Temple's bound for H₆⁵⁺ as a piece of the triangular lattice

Nuclei 1–6, each of charge 1, are fixed in the xy plane at (0,1), (1,0), (1,2), (2,3), (3,2) and (5,2), with x in units of 0.75 and y in units of 0.75√3. An electron in ℝ³, at distances r₁, …, r₆ from them, has H = −½Δ − 1/r₁ − … − 1/r₆ in atomic units. We enclose its ground energy E from a trial function's mean ⟨H⟩ and variance σ².

Bounds are rounded outwards (lower ones down, upper ones up), and gaps come from the printed numbers. Each basis's ⟨H⟩ and Eckart's numerator are rounded up, and ρ and Eckart's denominator down.

The point group is Cs, and no two sites are equivalent. The distances, which the sums use unrounded, are
site | to 1 | to 2 | to 3 | to 4 | to 5 | to 6 | others' charge/distance, summed | ⟨H⟩ in its 1s orbital
1 | 0 | 1.5 | 1.5 | 3 | 2.60 | 3.97 | 2.30 | −2.63
2 | 1.5 | 0 | 2.60 | 3.97 | 3 | 3.97 | 1.89 | −2.29
3 | 1.5 | 2.60 | 0 | 1.5 | 1.5 | 3 | 2.72 | −2.96
4 | 3 | 3.97 | 1.5 | 0 | 1.5 | 2.60 | 2.30 | −2.63
5 | 2.60 | 3 | 1.5 | 1.5 | 0 | 1.5 | 2.72 | −2.96
6 | 3.97 | 3.97 | 3 | 2.60 | 1.5 | 0 | 1.89 | −2.29

The ground state has no node, so the group leaves it unchanged, and all trial functions below are invariant too. If ρ is at most the next level of that symmetry, then ⟨(H−E)(H−ρ)⟩ ≥ 0, so E ≥ ⟨H⟩ − σ²/(ρ − ⟨H⟩) once ⟨H⟩ < ρ. Birman–Schwinger with N Sturmian shells on each of the 6 sites and a bounded tail certifies these floors under the first three such levels:
N | lowest | second | third | time
2 | −4.06 | −3.81 | −3.67 | 20 ms
4 | −3.40 | −2.88 | −2.61 | 30 ms
6 | −3.34 | −2.77 | −2.49 | 90 ms
8 | −3.34 | −2.76 | −2.47 | 0.5 s
10 | −3.328 | −2.748 | −2.463 | 1.8 s
So take ρ = −2.75.

As a first trial function u, add up
3e^(−1.5r₁²);
e^(−1.5r₂²);
2e^(−0.2r₃²) + 10e^(−1.5r₃²);
−e^(−0.2r₄²) + 5e^(−1.5r₄²);
3e^(−0.2r₅²) + 9e^(−1.5r₅²);
−e^(−0.2r₆²) + 2e^(−1.5r₆²).
With T = −½Δ and V = T − H, normalized u has ⟨T⟩ = 0.788, ⟨V⟩ = 4.028, ‖Tu‖² = 1.854, 2⟨Tu,Vu⟩ = 8.547 and ⟨V²⟩ = 18.056. So ⟨H⟩ is in [−3.241, −3.240] and σ² = ‖Hu‖² − ⟨H⟩² ≈ 1.854 − 8.547 + 18.056 − 10.499, from unrounded integrals, is at most 0.865, which gives E ≥ −3.241 − 0.865/0.49 ≥ −5.01.

Now give each site Gaussians with exponents 0.04×2.5ʲ, j = 0–31 for s, 1–10 for p, 1–6 for d and 2–4 for f, and keep their combinations of that symmetry; the interval integrals take 14 s. Temple uses the Ritz vector, and Lehmann's bound is Temple's maximized over the basis, which grows in j or in angular momentum, whichever gives the smaller σ². The split is the percentage of σ² within 0.1 of a site, from 0.1 to 1, and beyond 1 (uncertified).
basis | size | ⟨H⟩ | σ² ≤ | split | Temple | Lehmann | its gap/(−E)
s, j≤3 | 24 | −3.247 | 0.777 | 39/52/9 | −4.82 | −4.71 | 44%
s, j≤6 | 42 | −3.304 | 0.409 | 75/21/4 | −4.05 | −3.98 | 20%
s, j≤10 | 66 | −3.305 | 0.130 | 49/39/12 | −3.54 | −3.53 | 6.8%
sp, j≤10 | 186 | −3.322 | 0.0703 | 91/7/2 | −3.45 | −3.45 | 3.9%
sp, j≤15 | 216 | −3.3228 | 0.0129 | 56/33/11 | −3.346 | −3.343 | 0.61%
sp, j≤20 | 246 | −3.32283 | 0.00666 | 15/63/22 | −3.3345 | −3.3326 | 0.29%
spd, j≤20 | 354 | −3.32346 | 0.000862 | 80/12/8 | −3.3250 | −3.3250 | 0.046%
spd, j≤25 | 384 | −3.323464 | 0.000252 | 32/41/27 | −3.32391 | −3.32385 | 0.012%
spdf, j≤25 | 456 | −3.323476 | 0.000121 | 61/26/13 | −3.32369 | −3.32367 | 0.0058%
spdf, j≤31 | 492 | −3.3234765 | 5.53×10⁻⁵ | 15/58/27 | −3.323573 | −3.323558 | 0.0025%
In the last row Temple's bound is 5.53×10⁻⁵/0.573 ≈ 9.7×10⁻⁵ under ⟨H⟩, and beats the Sturmian floor −3.328.

Raising the top exponent from 381 to 37253 divides σ² by 5.4 and lifts Temple's bound by 0.10, while the unrounded ⟨H⟩ moves by 6×10⁻⁶. A missing cusp costs variance in proportion to (charge × ψ)² at the site. The best ψ has |ψ| = 0.21 at {1}, |ψ| = 0.073 at {2}, |ψ| = 0.54 at {3}, |ψ| = 0.33 at {4}, |ψ| = 0.52 at {5} and |ψ| = 0.11 at {6}, which, counting every site, predicts shares of 6%, 1%, 40%, 15%, 37% and 1% (rounded to total 100%); within 0.1 of the sites, the row sp, j≤10 has 6%, 1%, 40%, 15%, 37% and 1% (rounded to total 100%).

Leaving out some of the 492 functions moves the two unrounded bounds as follows:
left out | ⟨H⟩ rises by | Lehmann falls by
j>10 | 6.4×10⁻⁶ | 0.11
exponents up to 0.1 | 9.8×10⁻⁷ | 5.4×10⁻⁶
p | 0.00071 | 0.014
d | 0.00044 | 0.0060
f | 1.2×10⁻⁵ | 0.00018
those on {1} | 0.0025 | 0.0018
those on {2} | 0.00035 | 0.00054
those on {3} | 0.016 | 0.065
those on {4} | 0.0057 | 0.015
those on {5} | 0.016 | 0.020
those on {6} | 0.00069 | 0.0019

The second level's floor from N = 2, −3.81, is under E itself and can't serve as ρ. With ρ = −2.88 from N = 4, Temple's last gap would be 0.00012 in place of 9.7×10⁻⁵. Lehmann's method with two levels under ρ = −2.47 gives E ≥ −3.323531. Its floor for the second level of this symmetry, with the second Ritz value, puts that level in [−2.74211, −2.74195], which is [0.58136, 0.58159] above E. By Eckart's inequality, at most (⟨H⟩ − E)/(ρ − E) ≤ 5.5×10⁻⁵/0.573 ≤ 9.6×10⁻⁵ of the last Ritz vector's squared norm lies outside the true state. Altogether −3.323531 ≤ E ≤ −3.3234765.